Is there a complete gap above band 1 of a rectangular lattice with plane group pm?

An atom in the infinite continuum has H = −∇² + V with

V = −0.4 cos y + 0.2 sin y + 0.3 cos x cos y.

The coordinates are the phases bᵢ·r of the cell's reciprocal basis, so ∇² = ∂x² + 0.5∂y², with energies in units of ħ²b₁²/2m. Reciprocal vectors G = (h, j) have integer entries, and |G|² = h² + 0.5j². Bound Δ = min E₂(k) − max E₁(k), over the whole Brillouin zone of the primitive cell.

Bounds are rounded outwards (lower ones down, upper ones up), and squared distances are rounded up. Percentages and bounds on Δ come from the printed numbers, unless marked “before rounding” or “by slope”.

Term by term V ≥ −(0.4×1 + 0.2×1 + 0.3×1) = −0.9, and subdividing the cell proves V ≥ v = −0.729. Treated as separate oscillators (uncertified), the wells give Δ ≈ 0.76.

well at (in units of π) | per primitive cell | V | curvatures κ | quanta √(2κ) | lowest level
(1, 1.91) | 1 | −0.728 | 0.289, 0.364 | 0.760, 0.853 | 0.079

Symmetry and time reversal leave 1/4 of the zone, a quadrilateral with corners Γ = (0, 0), Y = (0, 1/2), X = (1/2, 0) and S = (1/2, 1/2), where |k|² ≤ 3/8. Plane waves up to a cutoff give upper bounds. On the rest H(k) ≥ d(G) = (|G| − |k|max)² − 0.729. If every d exceeds 0.6, subtracting Σ V|G⟩⟨G|V/(d − 0.6) over them (Schur) gives a lower matrix, whose levels below 0.6 are lower bounds at every k. Where a coarse search puts the edges, the two matrices give:

G² up to | waves | least d | E₁ at S | E₂ at X
2 | 11 | (√3 − 0.612)² − 0.729 ≈ 0.5 | ≤ 0.031, no lower bound | ≤ 0.160, no lower bound
5.5 | 27 | (√6 − 0.612)² − 0.729 ≈ 2.6 | [0.01211, 0.01305] | [0.15598, 0.15633]
11 | 51 | (√12 − 0.612)² − 0.729 ≈ 7.4 | [0.012479, 0.012481] | [0.156155, 0.156156]

With 51 waves, the symmetry points and corners show that Δ ≤ 0.157 − 0.012 = 0.145:

k | levels for V = 0 | E₁ | E₂
Γ | 0, 1/2 (×2) | [−0.177, −0.176] | [0.450, 0.451]
Y | 1/8 (×2) | [−0.159, −0.158] | [0.273, 0.274]
X | 1/4 (×2) | [0.001, 0.002] | [0.156, 0.157]
S | 3/8 (×4) | [0.012, 0.013] | [0.187, 0.188]

In between, use that H(k) − |k|² is affine in k. Cut the domain into six cells and freeze the lowest state of each centre. Its energy is at least E₁ and convex in k, so the corners prove E₁ ≤ 0.065:

corners | top Ritz value there
Γ, Y, (1/4, 1/4) | −0.150, −0.122, −0.107
Γ, X, (1/4, 1/4) | −0.167, 0.060, −0.099
(1/4, 1/4), Y, (1/4, 1/2) | −0.093, −0.151, −0.095
(1/4, 1/4), (1/4, 1/2), S | −0.090, −0.094, 0.065
(1/4, 1/4), X, (1/2, 1/4) | −0.080, 0.037, 0.036
(1/4, 1/4), (1/2, 1/4), S | −0.076, 0.035, 0.055

For E₂, cut the domain afresh, and in each cell add to the lower matrix a large multiple of the projector on the centre's lowest state. That has rank one, so the least eigenvalue μ is still at most E₂. For any point c, μ − |k − c|² is concave in k, so its least value at the corners bounds the whole cell. With rounded entries this gives E₂ ≥ 0.113:

corners | μ there | c | squared distance to c | least difference
Γ, Y, (1/4, 1/4) | 0.428, 0.240, 0.365 | Y | 0.125, 0, 0.094 | 0.240
Γ, (1/4, 0), (1/4, 1/4) | 0.448, 0.384, 0.359 | (0.25, 0.23) | 0.089, 0.027, 0.001 | 0.357
(1/4, 0), (3/8, 1/8), (1/4, 1/4) | 0.384, 0.238, 0.363 | (3/8, 1/8) | 0.024, 0, 0.024 | 0.238
(1/4, 0), X, (3/8, 1/8) | 0.377, 0.120, 0.241 | X | 0.063, 0, 0.024 | 0.120
(1/4, 1/4), Y, S | 0.356, 0.269, 0.129 | (0.39, 0.5) | 0.051, 0.153, 0.013 | 0.116
(1/4, 1/4), X, S | 0.351, 0.133, 0.162 | (0.5, 0.19) | 0.065, 0.019, 0.049 | 0.113

Conversely, E₁ ≥ 0.012479 at S and E₂ ≤ 0.156156 at X, so Δ ≤ 0.143677. The slack is the distance to that, as a share of its size. Now bisect the worst cell repeatedly, each half keeping its parent's bound if that is better. Here the corner values and distances aren't rounded. For comparison, the last column uses only that √(E + 0.729) has slope at most 1 in k, with at least as many cells.

cells | max E₁ ≤ | min E₂ ≥ | Δ ≥ | slack | time | Δ ≥, by slope
2 + 2 | 0.120 | 0.092 | −0.028 | 119% | 11 ms | −0.926
6 + 6 | 0.065 | 0.114 | 0.049 | 66% | 47 ms | −0.453
24 + 24 | 0.024 | 0.151 | 0.127 | 12% | 0.2 s | −0.108
100 + 100 | 0.012502 | 0.156154 | 0.143652 | 0.017% | 0.99 s | 0.076

So 0.143652 ≤ Δ ≤ 0.143677, and the gap is complete. Before rounding, the cutoff's uncertainty in the two levels behind the upper bound makes up 1.7% of this interval. Discarding the cells whose bounds rule them out puts the maximum within 0.015 of S and the minimum within 0.0018 of X, up to symmetry, so the gap is indirect. The oscillator estimate is about 5.3 times the gap.

The same proof at other depths gives:

V scaled by | max E₁ | min E₂ | Δ
0.25 | [0.296, 0.297] | [0.176, 0.177] | [−0.121, −0.119]
0.5 | [0.208, 0.209] | [0.218, 0.220] | [0.009, 0.012]
0.75 | [0.113, 0.114] | [0.194, 0.195] | [0.080, 0.082]
1 | [0.012479, 0.012502] | [0.156154, 0.156156] | [0.143652, 0.143677]

The gap opens between 0.25 and 0.5 times this depth.